Two qubits with XX coupling, and two modes with transverse coupling

With Pauli matrices X, Y, Z and untruncated oscillators a and b, in units of a's quantum,
H = 1.5Z₁ + 3Z₂ + 0.5X₁X₂ + a†a + 1.5b†b + 0.4X₂(a + a†) + 0.4X₁(b + b†).
Bound the ground energy E from below, by sums of squares and by constraints on the ground state's moments.

Bounds are rounded outwards (lower ones down, upper ones up). Gaps and percentages come from the printed numbers, unless stated otherwise.

H is real and commutes with Z₁Z₂(−1)^(a†a + b†b). A Ritz state with up to 6 quanta gives E ≤ −4.58795379, which is S ≈ 0.0603 below the uncoupled level at −4.5277. Dropping the squares A†A with A = 0.4X₂ + a and 1.5A†A with A = (4/15)X₁ + b leaves −4/15 + 1.5Z₁ + 3Z₂ + 0.5X₁X₂, so E ≥ −4.7944, a gap of 3.4 S.

Any other squares A†A may be dropped too, if what remains acts on the qubits alone. Letting A combine a, a†, b, b† and qubit operators of the same symmetry gives −4.58854, closing 99.7% of that gap. No single further pair of terms, a Pauli operator times a lowering and a raising operator, gains much.

Pruned and rounded, such a certificate is H = R + Σ Qᵢⱼvᵢ†vⱼ, with Q positive semidefinite and given by its lower triangle:
v = (X₁, iY₁, X₂, iY₂, a, a†, b, b†),
Q = [0.8; −0.75, 0.733; 0.25, −0.081, 1.534; −0.166, 0, −1.5, 1.48; −0.005, 0.014, 0.229, −0.171, 0.979; 0.005, 0.014, 0.171, −0.171, 0, 0.021; 0.269, −0.131, −0.003, 0.012, 0.004, 0.001, 1.475; 0.131, −0.131, 0.003, 0.012, −0.001, −0.004, 0, 0.025].
Expanding reproduces H's terms with oscillators, for example:
X₂a: 0.229 + 0.171 = 0.4
X₁b: 0.269 + 0.131 = 0.4
a†a: 0.979 + 0.021 = 1
b†b: 1.475 + 0.025 = 1.5
X₁a: −0.005 + 0.005 = 0
iY₁a: −0.014 + 0.014 = 0
iY₂a: 0.171 − 0.171 = 0
iY₁b: 0.131 − 0.131 = 0
X₂b: −0.003 + 0.003 = 0
iY₂b: −0.012 + 0.012 = 0
What remains is R = −4.593, so E ≥ −4.593. This short version closes 98% of the first gap.

Allowing every A that is linear in the oscillators is the same as minimizing ⟨H⟩ over moments of degree 2 with all ⟨A†A⟩ ≥ 0, and gives −4.5879620. An eigenstate also has ⟨[H, O]⟩ = 0, which that optimum violates. For example, with shares from unrounded bounds:
[H, X₁X₂b²] = −0.8X₂b − 3X₁X₂b² + 6iX₁Y₂b² + 3iY₁X₂b² has the mean −6.5e-4. Imposed alone, it closes under 1% of what is left.
[H, X₁X₂a²] = −0.8X₁a − 2X₁X₂a² + 6iX₁Y₂a² + 3iY₁X₂a² has the mean −3.9e-4. Imposed alone, it closes under 1% of what is left.
A ground state has ⟨O†[H, O]⟩ ≥ 0 as well, since O cannot lower its energy. The cases that limit the fourth moments are
O = a²: ⟨0.8X₂a†²a + 2a†²a²⟩ ≤ 0.
O = ab: ⟨0.4(X₁a†b†a + X₂a†b†b) + 2.5a†b†ab⟩ ≤ 0.
O = b²: ⟨0.8X₁b†²b + 3b†²b²⟩ ≤ 0.

In the table O runs over the products whose commutator fits the degree, and ⟨Oᵢ†[H, Oⱼ]⟩ is a positive matrix. A row keeps the bound from a subset of its constraints if that came out higher.
constraints | moments | lower bound | gap/S | time
degree 2: squares | 65 | −4.5879620 | 1.4e-4 | 20 ms
and [H, O] | 65 | −4.5879580 | 7.0e-5 | 20 ms
and O†[H, O] | 65 | −4.5879580 | 7.0e-5 | 60 ms
degree 4: squares alone | 291 | −4.5879620 | 1.4e-4 | 0.2 s
and O†[H, O] for O = a², ab, b² | 291 | −4.58795381* | 3.3e-7 | 0.2 s
and [H, O] | 291 | −4.58795380* | 1.7e-7 | 0.3 s
and O†[H, O] | 291 | −4.58795380* | 1.7e-7 | 0.5 s
*Proved, but the solver was too inaccurate to tell whether these constraints give more.
Squares of degree 4 alone gain nothing, as their quartic terms cannot cancel. The solver's residuals are bounded with the ground state's ‖aᵏψ‖ ≤ 0.4ᵏ and ‖bᵏψ‖ ≤ (4/15)ᵏ, which follow from taking those powers for O. Maximizing ⟨H⟩ under the last row's constraints gives E ≤ −4.5879537 with no trial state.

With ⟨H⟩ held below the Ritz bound, the sixth row encloses these moments of the equal mixture of ground states:
moment | first row's optimum (uncertified) | proved
⟨Z₁⟩ | −0.977 | [−0.9772, −0.9771]
⟨Z₂⟩ | −0.987 | [−0.9868, −0.9867]
⟨X₁X₂⟩ | −0.114 | [−0.1137, −0.1136]
⟨X₂a⟩ | −0.061 | [−0.0610, −0.0609]
⟨X₁b⟩ | −0.093 | [−0.0926, −0.0925]
⟨a²⟩ | 0.024 | [0.0243, 0.0244]
⟨a†a⟩ | 0.004 | [0.0042, 0.0043]
⟨b†b⟩ | 0.009 | [0.0088, 0.0089]